Ground state of 25 particles with the inverse-cube repulsion 1/r³ on a prolate spheroid

25 identical classical particles lie on the spheroid ρ² + (z/2)² = 1 (ρ is the distance from the z axis). Each of the 300 pairs adds v = 1/r³, with r the straight-line distance. Enclose the lowest energy E₀ over all configurations.

Bounds are rounded outwards (lower ones down, upper ones up). Gaps come from the printed bounds, and shares of the gap are rounded so that they add up.

The tangent in r² at r = 2.89 gives v ≥ 0.10357 − 0.0074405r² (rounded outwards). All points lie in a ball of squared radius 4, so Σ_pairs r² ≤ 2500, and E₀ ≥ 12.4. A regular 25-gon at ρ = 1 has the distances 0.251, 0.497, 0.736, 0.964, 1.176, 1.369, 1.541, 1.689, 1.81, 1.902, 1.965, 1.996. Unrounded, they give v = 63.5, 8.13, 2.51, 1.12, 0.616, 0.390, 0.273, 0.208, 0.169, 0.145, 0.132, 0.126, so E₀ ≤ 1933.

The best of 600 numerical descents (point group C2), with its particles grouped by place on the meridian, and with distances and energies from the unrounded positions:
particles | ρ | z | azimuths φ (°) | nearest r | Σv within
1 | 0.161 | 1.974 | 143 | 0.833 | 0
4 | 0.61 to 0.75 | 1.33 to 1.59 | 0 82 178 263 | 0.83 to 0.93 | 5.021
4 | 0.89 to 0.93 | 0.73 to 0.91 | 21 130 231 316 | 0.92 to 0.95 | 2.478
3 | 0.99 | 0.22 to 0.33 | 77 181 278 | 0.93 to 0.95 | 0.706
1 | 1 | 0 | 334 | 0.965 | 0
3 | 0.99 | −0.33 to −0.22 | 31 127 231 | 0.93 to 0.95 | 0.706
4 | 0.89 to 0.93 | −0.91 to −0.73 | 78 178 287 353 | 0.92 to 0.95 | 2.478
4 | 0.61 to 0.75 | −1.59 to −1.33 | 45 130 226 308 | 0.83 to 0.93 | 5.021
1 | 0.161 | −1.974 | 165 | 0.833 | 0
Pairs between rows add 92.686. The total, verified and rounded up, gives E₀ ≤ 109.1.

Let K(x, x′) = Σ_m K_m(s, s′) cos m(φ − φ′), s being the place on the meridian. If each K_m is a positive semidefinite form in a few functions of s, then Σ_ij K, with i = j included, is a sum of squares. Subtracting it and sharing the one-body terms among the pairs gives E₀ ≥ 300 min [v − 2K(x, x′) + W(x) + W(x′)] with W = −K(x, x)/24. With functions adapted to the trial configuration above, a semidefinite program picks K at sampled positions, and the minimum is then bounded rigorously on small cells that cover all positions. Its dual, the relaxed optimum, is a pair distribution that no configuration need have. The table gives its (uncertified) particle count and mean z in zones cut midway between the rows above. Gaps are relative to 25a|v′(a)| = 94.8, with a = 0.925 the median nearest distance.
functions for m = 0, 1, … | relaxed optimum | lower bound | gap | seconds
6 3 1 | 1.09 at 1.92, 2.95 at 1.56, 7.51 at 0.7, 0.8 at 0.44, 0.05 at ≈0, 0.31 at −0.44, 8.45 at −0.67, 2.36 at −1.58, 1.48 at −1.9 | 69.8 | 41% | 4.0
7 5 4 2 | 1.58 at 1.89, 3.18 at 1.34, 3.73 at 0.89, 2.96 at 0.35, 2.11 at 0.03, 3.04 at −0.37, 4.15 at −0.93, 2.7 at −1.38, 1.55 at −1.91 | 93.7 | 16% | 4.6
10 8 7 5 3 1 | 1.01 at 1.99, 4.39 at 1.4, 3.32 at 0.72, 3.51 at 0.33, 0.46 at 0.01, 3.44 at −0.31, 3.49 at −0.71, 4.37 at −1.4, 1.01 at −1.99 | 106.2 | 3.1% | 6.1
13 12 10 9 7 6 4 2 | 0.92 at 1.98, 4.17 at 1.43, 3.57 at 0.79, 2.88 at 0.35, 1.93 at ≈0, 2.89 at −0.36, 3.59 at −0.8, 4.12 at −1.44, 0.93 at −1.98 | 107.9 | 1.3% | 14
13 12 12 11 10 8 7 5 3 1 | 0.91 at 1.98, 4.22 at 1.43, 3.59 at 0.79, 3.03 at 0.33, 1.46 at ≈0, 3.08 at −0.33, 3.62 at −0.79, 4.18 at −1.43, 0.91 at −1.98 | 107.9 | 1.3% | 17

Of the best kernel's gap of 1.2 (with shares from unrounded values), 23% is the trial's Σ_ij K, led by m = 3 (5%), m = 2 (5%), m = 1 (5%) and m = 5 (4%). Passing from sampled positions to whole cells loses 36%, and the rest is pairs above the minimum.

The number n of particles with |z| < 2 cos(15π/32) ≈ 0.196 is 1 in the trial and 2.55 in the best kernel's relaxed optimum. Adding up the table's zones by their means would give 1.46, but the cut runs through a zone. Once n is fixed, pairs with two, one or no particles there can have separate minima. For n = 1 a new kernel gives 24 × 0.3596 + 276 × 0.3599 ≥ 107.9. One more kernel is made for n = 0 and one for n = 2 to 25 together (27 s in all), and each n takes the best bound from any kernel, the earlier ones included:
n | E, at least
0 to 9 | 107.9
10 to 17 | 108.0
18 to 23 | 108.1
24 to 25 | 108.2
No value of n is ruled out. In all, 107.9 ≤ E₀ ≤ 109.1, a gap of 1.3% against the tangent's 102%.